Lower bounds from smaller clusters, for charges (+3, −1, −3, +1) of masses (1.5, 1.5, 1.5, 1) in a plane

Four point charges move in a continuous plane, with H = Σ pᵢ²/2mᵢ + Σᵢ<ⱼ qᵢqⱼ/rᵢⱼ and ħ = 1. Particles 1 to 4 have charges +3, −1, −3, +1 and masses 1.5, 1.5, 1.5, 1. E is the bottom of the spectrum, at zero total momentum. Labels such as 12 name groups of particles. Bound E by splitting H.

Bounds are rounded outwards (lower ones down, upper ones up). Gaps, and percentages of them, come from the printed numbers.

If H is split into pieces, E is at least the sum of their ground energies. An attraction −g/r with kinetic energy νk²/2, where the momentum k is conjugate to the separation, has the ground energy −2g²/ν. An isolated pair has ν = 1/mᵢ + 1/mⱼ:
attracting pairs | g | ν | energy alone
12 | 3 | 4/3 | −13.5
13 | 9 | 4/3 | −121.5
24 | 1 | 5/3 | −1.2
34 | 3 | 5/3 | −10.8

Drop the repulsions (14, 23) and divide each particle's kinetic energy equally among its attractions. Rounded down, the pairs get ν₁₂ = ν₁₃ = 2/3; ν₂₄ = ν₃₄ = 5/6, so E ≥ −2[9/(2/3) + 81/(2/3) + 1/(5/6) + 9/(5/6)] = −294.00. Better, particle 1 gives all to 13; 2 gives all to 12; 3 gives all to 13; 4 gives 0.25 to 24 and 0.75 to 34. Then ν₁₂ = 2/3; ν₁₃ = 4/3; ν₂₄ = 0.25; ν₃₄ = 0.75, and E ≥ −2[9/(2/3) + 81/(4/3) + 1/0.25 + 9/0.75] = −180.50.

At zero total momentum p₁ can be eliminated, and any combination Σcₙpₙ with cⱼ − cᵢ = 1 (and c₁ = 0) is conjugate to the separation of i and j. A semidefinite program picks
k₁₂ = p₂ + 0.09p₃ + 0.3p₄, ν₁₂ = 0.974
k₁₃ = 0.45p₂ + p₃ + 0.54p₄, ν₁₃ = 1.313
k₂₄ = −0.38p₂ + 0.01p₃ + 0.62p₄, ν₂₄ = 0.442
k₃₄ = 0.15p₂ − 0.07p₃ + 0.93p₄, ν₃₄ = 1.167
To three decimals, Σνk² is 1.33p₂² + 1.327p₃² + 1.65p₄² + 1.329p₂·p₃ + 1.34p₂·p₄ + 1.324p₃·p₄, and twice the kinetic energy is 1.333p₂² + 1.333p₃² + 1.667p₄² + 1.333p₂·p₃ + 1.333p₂·p₄ + 1.333p₃·p₄. Unrounded, the latter minus the former is positive semidefinite. So E ≥ −2[9/0.974 + 81/1.313 + 1/0.442 + 9/1.167] ≥ −161.82.

A triple can also keep part of a repulsion. Each takes a positive part of the kinetic form, which fixes its three ν (rounded here, with their shares of the isolated values; the rest of each is spent in triples that lack that pair). Its energy is at least inf (hφ)/φ for its Hamiltonian h and any φ > 0 (Barta). Here log φ is a polynomial of 255 terms in compactified distances, and Bernstein expansions verify the infimum. With optimized shares:
123: potential −2.97/r₁₂ − 5.58/r₁₃ + 2.97/r₂₃, with ν₁₂ = 0.7779 (58%), ν₁₃ = 0.8270 (62%), ν₂₃ = 0.5350 (40%). Its pair 13 alone would have −75.30, and the triple is above −75.769.
124: potential −0.03/r₁₂ − 0.35/r₂₄ + 0.03/r₁₄, with ν₁₂ = 0.1382 (10%), ν₂₄ = 0.5474 (33%), ν₁₄ = 0.1412 (8.5%). Its pair 24 alone would have −0.448, and the triple is above −0.455.
134: potential −3.42/r₁₃ − 2.97/r₃₄ + 2.97/r₁₄, with ν₁₃ = 0.5063 (38%), ν₃₄ = 0.8181 (49%), ν₁₄ = 0.5606 (34%). Its pair 13 alone would have −46.20, and the triple is above −46.438.
234: potential −0.65/r₂₄ − 0.03/r₃₄ + 0.03/r₂₃, with ν₂₄ = 1.0237 (61%), ν₃₄ = 0.3680 (22%), ν₂₃ = 0.1646 (12%). Its pair 24 alone would have −0.825, and the triple is above −0.831.
So E ≥ −75.769 − 0.455 − 46.438 − 0.831 ≥ −123.50.

From above, 200 correlated Gaussians give E ≤ −122.70, in ball arithmetic. Relative to that energy:
pieces | E ≥ | gap | seconds
pairs, equal shares | −294.00 | 140% | –
pairs, tuned shares | −180.50 | 47% | –
pairs, mixed momenta | −161.82 | 32% | 0.03
triples | −123.50 | 0.65% | 100
Thus −123.50 ≤ E ≤ −122.70, from the row for triples. Triples close 98% of the gap that pairs leave.

The rest is uncertified. The triples' own trial energies add up to −122.79, so up to about 89% of their gap comes from bounding them, and the rest from the splitting. With the repulsions dropped, the best triples would give about −159. In the Gaussian state the repulsion is 0.444 (14) and 0.450 (23), or 2.3% of the pairs' gap of 39.12. Each triple's mean in that state exceeds its bound. The last column is the loss, relative to |E|, of the best splitting without that triple and its copies.
triple | mean | excess, over all copies | loss without it
123 | −75.280 | 0.489 | 14%
124 | −0.446 | 0.009 | under 0.5%
134 | −46.153 | 0.285 | 10%
234 | −0.822 | 0.009 | under 0.5%

The relaxations' optimal ⟨1/r⟩, beside the Gaussian state's:
pairs | coupling | pairs' optimum | triples' optimum | Gaussians
12 | −3 | 12.3 | 1.2 | 0.152
13 | −9 | 27.4 | 27 | 27.0
14 | +3 | dropped | 0.99 | 0.148
23 | +3 | dropped | 1.1 | 0.150
24 | −1 | 9.05 | 2.5 | 2.40
34 | −3 | 10.3 | 1.1 | 0.149